Blume–Capel model on the triangular lattice, with J₁, J₂, J₃, J₄, J₅ and D

The infinite triangular lattice consists of the integer points (x, y), with metric R² = x² + xy + y². Each site has a spin S = 0 or ±1, and H = Σ J SᵢSⱼ + Σ D Sᵢ², counting each pair once, with couplings labelled by symmetry class.

class | R² | example | pairs per site
1 | 1 | (0,0) to (1,0) | 3
2 | 3 | (0,0) to (1,1) | 3
3 | 4 | (0,0) to (2,0) | 3
4 | 7 | (0,0) to (2,1) | 6
5 | 9 | (0,0) to (3,0) | 3

Bound the ground-state energy per site, E₀, for (J₁, J₂, J₃, J₄, J₅, D) = (3, −1, 1, 1, 1, 1) and (12, 1, 1, 1, 1, 5).

With spatial averages Q = ⟨S²⟩ and C = ⟨SᵢSⱼ⟩, the energy per site is E = 3J₁C₁ + 3J₂C₂ + 3J₃C₃ + 6J₄C₄ + 3J₅C₅ + DQ. An inequality that holds in every state of a small cluster can be averaged over all the cluster's symmetry images. That makes it a linear constraint on these moments in any configuration, periodic or not. Below, a, b, c, … are the values on a cluster's sites, in order, and brackets give the classes of their pairs. Each step adds a constraint that the last optimum violates, and minimizes E again. The steps were picked from a wider search, with the final certificate known.

For (3, −1, 1, 1, 1, 1), E = Q + 9C₁ − 3C₂ + 3C₃ + 6C₄ + 3C₅. Term by term, E ≥ −24 at the moments (Q, C₁, C₂, C₃, C₄, C₅) = (0, −1, 1, −1, −1, −1).
On the pair a (0,0), b (1,1) [in class 2], the integer N = a−b has ⟨N⟩ = 0 and ⟨N²⟩ = 2Q − 2C₂, so N(N−1) ≥ 0 gives L₁ = Q − C₂ ≥ 0. It was −1 at the last optimum; now linear programming gives E ≥ −23 at (1, −1, 1, −1, −1, −1).
On the triangle a (0,0), b (3,0), c (1,1) [ac, bc in class 2; ab in 5], (a+b−2c)(a+b−2c−1) ≥ 0 gives L₂ = 3Q − 4C₂ + C₅ ≥ 0. It was −2; now E ≥ −43/2 at (1, −1, 1/2, −1, −1, −1).
On (0,0), (1,0), (0,1) [all pairs in class 1], ab + ac + bc ≥ −1 in all 3³ states, so L₃ = 1 + 3C₁ ≥ 0. It was −2; now E ≥ −31/2 at (1, −1/3, 1/2, −1, −1, −1).
On (3,0), (0,1), (1,3) [all pairs in class 4], ab + ac + bc ≥ −1 in all 3³ states, so L₄ = 1 + 3C₄ ≥ 0. It was −2; now E ≥ −23/2 at (1, −1/3, 1/2, −1, −1/3, −1).
On (0,0), (2,0), (0,2) [all pairs in class 3], ab + ac + bc ≥ −1 in all 3³ states, so L₅ = 1 + 3C₃ ≥ 0. It was −2; now E ≥ −19/2 at (1, −1/3, 1/2, −1/3, −1/3, −1).
On the centred triangle a (0,0), b (3,0), c (1,1), d (0,3) [ac, bc, cd in 2; ab, ad, bd in 5], 2c² + ab − 2ac + ad − 2bc + bd − 2cd ≥ −1 in all 3⁴ states, so L₆ = 1 + 2Q − 6C₂ + 3C₅ ≥ 0. It was −3; now E ≥ −8 at (0, −1/3, −1/3, −1/3, −1/3, −1).
On (0,0), (1,0) [in class 1], a² + b² + 2ab ≥ 0 in all 3² states, so L₇ = Q + C₁ ≥ 0. It was −1/3, but (1/3, −1/3, −2/9, −1/3, −1/3, −1) still reaches −8.
On a (0,−1), b (−1,0), c (2,0), d (1,1), e (0,2), add these lines, whose means follow the arrows:
  ab + cd + de → 3C₁
  ce → C₃
  ac + ad + bd + be → 4C₄
  ae + bc → 2C₅
Over 3⁵ states the least sum is −2, so L₈ = 2 + 3C₁ + C₃ + 4C₄ + 2C₅ ≥ 0. It was −8/3; now E ≥ −6 at (3/5, −1/3, 8/15, −1/3, −1/3, 1/3).
The certificate is E + 6 = (9/4)L₃ + L₄ + (3/4)L₅ + (1/2)L₆ + (3/4)L₈, in which no term is negative. From above, a search of periodic cells suggests S = −1 where x − y ≡ 0, 1, 3, 6 mod 8; otherwise S = +1 (8-site cell). Per cell SᵢSⱼ sums to −8 over 24, 16 over 24, −8 over 24, −16 over 48 and 8 over 24 pairs, and the moments are (1, −1/3, 2/3, −1/3, −1/3, 1/3), so E₀ = −6.
Relative to the ordering energy (a uniformly random configuration’s energy minus this one’s), 2/3 + 6 = 20/3, the gap went 270%, 255%, 233%, 143%, 83%, 53%, 30%, 30%, 0, and dropping one constraint reopens it to 60% (L₃), 15% (L₄), 23% (L₅), 7.5% (L₆) or 30% (L₈). The simpler choice of S = −1 where x − y ≡ 0 mod 3; S = +1 for 2; otherwise S = 0 (3-site √3×√3 cell) has moments (2/3, −1/3, 2/3, −1/3, −1/3, 2/3), so the certificate's nonzero terms are L₆ = 1/3 and L₈ = 2/3, and it lies (1/2)·(1/3) + (3/4)·(2/3) = 2/3 above the lower bound.

For (12, 1, 1, 1, 1, 5), E = 5Q + 36C₁ + 3C₂ + 3C₃ + 6C₄ + 3C₅. With L₁ to L₈, E ≥ −46/3 at (1/3, −1/3, −1, −1/3, −1/3, 1/3).
On the sites of L₈, add:
  2(a² + b² + d²) + c² + e² → 8Q
  4ab + 3(cd + de) → 10C₁
  2ce → 2C₃
  4(ad + bd) + 3(ac + be) → 14C₄
  3(ae + bc) → 6C₅
Over 3⁵ states the least sum is 0, so L₉ = 4Q + 5C₁ + C₃ + 7C₄ + 3C₅ ≥ 0. It was −2; now E ≥ −298/21 at (1/3, −1/3, −1, −1/3, 11/21, −1).
On (0,0), (3,0), (0,3) [all pairs in class 5], ab + ac + bc ≥ −1 in all 3³ states, so L₁₀ = 1 + 3C₅ ≥ 0. It was −2; now E ≥ −292/21 at (1/3, −1/3, −1, −1/3, 5/21, −1/3).
On a (0,0), b (1,0), c (2,0), d (0,1), e (1,1), f (0,2), add:
  2(b² + d² + e²) → 6Q
  4(bd + be + de) + 2(ab + ad + bc + ce + df + ef) → 24C₁
  2(ae + bf + cd) → 6C₂
  ac + af + cf → 3C₃
Over 3⁶ states the least sum is −1, so L₁₁ = 1 + 6Q + 24C₁ + 6C₂ + 3C₃ ≥ 0. It was −12; now E ≥ −67/8 at (13/16, −1/3, 25/48, −1/3, −1/4, 1/6).
On a (0,0), b (1,0), c (2,0), d (−1,1), e (0,1), f (1,1), g (2,1), k (0,2), add:
  a² + b² + c² + d² + e² + f² + g² → 7Q
  2(ab + ad + ae + bc + be + bf + cf + cg + de + ef + fg) − (ek + fk) → 20C₁
  2(af + bd + bg + ce) − (bk + dk + gk) → 5C₂
  2(ac + df + eg) − (ak + ck) → 4C₃
  2(ag + cd) → 4C₄
  2dg → 2C₅
Over 3⁸ states the least sum is 0, so L₁₂ = 7Q + 20C₁ + 5C₂ + 4C₃ + 4C₄ + 2C₅ ≥ 0. It was −3/8; now E ≥ −58/7 at (6/7, −1/3, 4/21, 5/21, −1/7, −1/3).
The certificate is E + 58/7 = (146/21)L₃ + (4/7)L₈ + (2/7)L₉ + (1/21)L₁₀ + (1/7)L₁₁ + (3/7)L₁₂. Take S = 0 where x − y ≡ 0 mod 7; S = −1 for 2, 4, 6; otherwise S = +1 (7-site cell). Per cell SᵢSⱼ sums to −7 over 21, 4 over 21, 5 over 21, −6 over 42 and −7 over 21 pairs, which matches the optimum, so E₀ = −58/7.
Relative to the ordering energy, 10/3 + 58/7 = 244/21, the gap went 61%, 51%, 48%, 0.77%, 0, and dropping one constraint reopens it to 32% (L₃), 1.8% (L₈), 4.2% (L₉), 0.26% (L₁₀), 0.98% (L₁₁) or 0.77% (L₁₂). The simpler choice of S = −1 where y ≡ 0 mod 2; otherwise S = +1 (2-site cell) has moments (1, −1/3, −1/3, 1, −1/3, −1/3), so the certificate's nonzero term is L₁₂ = 2/3, and it lies (3/7)·(2/3) = 2/7 above the lower bound.

The searches whose results were kept took 0.5 s.